Casimir bounds for Ni₉ as a polyhedron of 11 triangles and 1 pentagon

All 9 sites are Ni²⁺ (s = 1). H = Σ J Sᵢ·Sⱼ over 19 bonds (model values, cm⁻¹):
J = 8 on 1–2, 1–6, 1–7, 2–3, 2–4, 3–8, 4–5, 6–7, 6–9, 7–9
J = 4 on 2–6, 2–7, 3–4, 3–7, 4–6, 5–6, 5–9, 7–8, 8–9
Bound E₀, the lowest of its 19,683 energies, by splitting H into solvable pieces.

Bounds are rounded outwards (lower ones down, upper ones up). Gaps, the slack and its shares come from the printed numbers.

If H is a sum of pieces, E₀ is at least the sum of their lowest eigenvalues. S(A) sums the spins on the sites A, so S(A)² = Σ s(s+1) + 2Σ Sᵢ·Sⱼ. Two such spins of sizes a and b, coupled to c (written a ⊗ b → c), have S(A)·S(B) = [c(c+1) − a(a+1) − b(b+1)]/2. Images are under (3 4)(5 8)(6 7).

Minimizing each bond, E₀ ≥ −10×8×1×(1 + 1) − 9×4×1×(1 + 1) = −232. That would need S₆·S(1,2,4,5,7,9) = −6×2 = −12, below its minimum −7.

A star is a site with some of its neighbours. A linear program shares the couplings among stars:
  4 S₆·S(1,2,4,5,7,9) ≥ −4×1×(6 + 1) = −28; likewise S₇·S(1,2,3,6,8,9)
  4 S₉·S(5,6,7,8) ≥ −4×1×(4 + 1) = −20
  2 S₃·S(2,4,8) ≥ −2×1×(3 + 1) = −8; likewise S₄·S(2,3,5)
  4 S₁·S(2,6) ≥ −4×1×(2 + 1) = −12; likewise S₁·S(2,7)
  6 S₃·S(2,8) ≥ −6×1×(2 + 1) = −18; likewise S₄·S(2,5)
Pairs in several pieces get their full J: 2×4 = 8 on 1–2, 1–6, 6–7, 6–9; 6 + 2 = 8 on 2–3, 3–8; 2×2 = 4 on 3–4 (and pairs equivalent by symmetry). So E₀ ≥ −2×28 − 20 − 2×8 − 2×12 − 2×18 = −152. No weights do better: ⟨Sᵢ·Sⱼ⟩ = −2 on 1–2, 3–8, 4–5; −1 on 1–6, 1–7, 2–3, 2–4, 2–6, 2–7, 3–4, 3–7, 4–6, 5–6, 5–9, 7–8, 8–9; −1.5 on 6–7, 6–9, 7–9 obeys all such inequalities at this energy. But it makes S(1,2,6,7)² = 8 + 2×(−2 − 4×1 − 1.5) = −7, below its minimum 0.

Adding triangles and tetrahedra:
  4 S₉·S(5,6,7,8) ≥ −4×1×(4 + 1) = −20
  4 S₁·S(2,6,7) ≥ −4×1×(3 + 1) = −16
  2 S(1,2,6,7)² ≥ 0
  2 S(2,3,4)² ≥ 0
  4 S₃·S(2,8) ≥ −4×1×(2 + 1) = −12; likewise S₄·S(2,5)
  2 S(3,7,8)² ≥ 0; likewise S(4,5,6)²
  2 S(6,7,9)² ≥ 0
Pairs in several pieces get their full J: 2×4 = 8 on 1–2, 1–6, 2–3, 3–8, 6–7, 6–9 (and pairs equivalent by symmetry). Subtract the squares' s(s+1) terms, 32×2 = 64. So E₀ ≥ −20 − 16 − 2×12 − 64 = −124. Bicliques such as S(2,6)·S(1,4,7) gain nothing.

Any state's mean energy bounds E₀ from above. A collinear state with 2, 5, 6, 7, 8 down frustrates 2–6, 2–7, 3–4, 5–6, 6–7, 7–8 and gives −9×8 − 4×4 + 5×4 + 8 = −60. In a coupled state Sᵢ acts as gᵢS(A) (projection theorem), with g = 1 at first. Joining A to B adds the energy K times the product S(A)·S(B), where K = Σ J gᵢgⱼ over the bonds between them:
  Align S(1,9) to 2: g = 1/2.
  Align S(2,5) to 2: g = 1/2.
  S₆ with S₇, 1 ⊗ 1 → 1: product (2 − 2 − 2)/2 = −1, K = 8, energy −8; g scales by 1/2 and 1/2.
  S(1,9) with S(6,7), 2 ⊗ 1 → 1: product (2 − 6 − 2)/2 = −3, K = 4×8×(1/2)×(1/2) = 8, energy −24; g scales by (6 − 3)/2 = 3/2 and −1/2.
  S(2,5) with S₄, 2 ⊗ 1 → 1: product (2 − 6 − 2)/2 = −3, K = 2×8×(1/2) = 8, energy −24; g scales by (6 − 3)/2 = 3/2 and −1/2.
  S(1,6,7,9) with S₃, 1 ⊗ 1 → 2: product (6 − 2 − 2)/2 = 1, K = 4×(−1/4) = −1, energy −1; g scales by 1/2 and 1/2.
  S(2,4,5) with S₈, 1 ⊗ 1 → 2: product (6 − 2 − 2)/2 = 1, K = 0, energy 0; g scales by 1/2 and 1/2.
  S(1,3,6,7,9) with S(2,4,5,8), 2 ⊗ 2 → 0: product (0 − 6 − 6)/2 = −6, K = 4.75, energy −28.5.
So E₀ ≤ −8 − 2×24 − 1 − 28.5 = −85.5, with S = 0.

method | certified E₀ | relative gap to −91.137
19 bonds | ≥ −232.000 | 155%
+ 185 stars | ≥ −152.000 | 67%
+ 13 triangles and tetrahedra | ≥ −124.000 | 36%
+ 23 bicliques | ≥ −124.000 | 36%
+ mixtures of S(A)², S(B)², S(A)·S(B) (0.3 s) | ≥ −96.517 | 5.9%
SDP, ⟨O†O⟩ ≥ 0 for O linear in the spins (21 moments, <0.1 s) | ≥ −123.776 | 36%
SDP, O quadratic (372 moments, 0.4 s) | ≥ −92.934 | 2.0%
collinear | ≤ −60.000 | 34%
coupled | ≤ −85.500 | 6.2%
diagonalization (blocks ≤ 750, 0.5 s) | −91.138 to −91.137 | 0

Uncertified ⟨Sᵢ·Sⱼ⟩, averaged over images, in the ground state (coupled state in brackets): −1.302 (−0.844) on 1–2, −0.774 (−0.750) on 1–6, −1.182 (−1.313) on 2–3, 0.434 (0.281) on 2–6, 0.596 (0.750) on 3–4, −0.444 (−0.219) on 3–7, −1.594 (−1.500) on 3–8, 0.138 (0.328) on 5–6, −1.031 (−0.984) on 5–9, −0.799 (−1.000) on 6–7, −0.793 (−0.750) on 6–9. The last split's slack, −91.137 + 124 = 32.863, divides among its pieces by how far their means in that state (from unrounded correlations) exceed their minima:
piece | mean | minimum | share with images
2 S(3,7,8)² | 4.4 | 0 | 27%
4 S₉·S(5,6,7,8) | −14.6 | −20 | 16%
2 S(1,2,6,7)² | 4.9 | 0 | 15%
2 S(2,3,4)² | 4.9 | 0 | 15%
4 S₁·S(2,6,7) | −11.4 | −16 | 14%
2 S(6,7,9)² | 2.5 | 0 | 8%
4 S₃·S(2,8) | −11.11 | −12 | 5%

Diagonalization finds S = 0 for the ground state. It puts other total spins, led by 1, above −88.717, so at least 2.42 cm⁻¹ higher.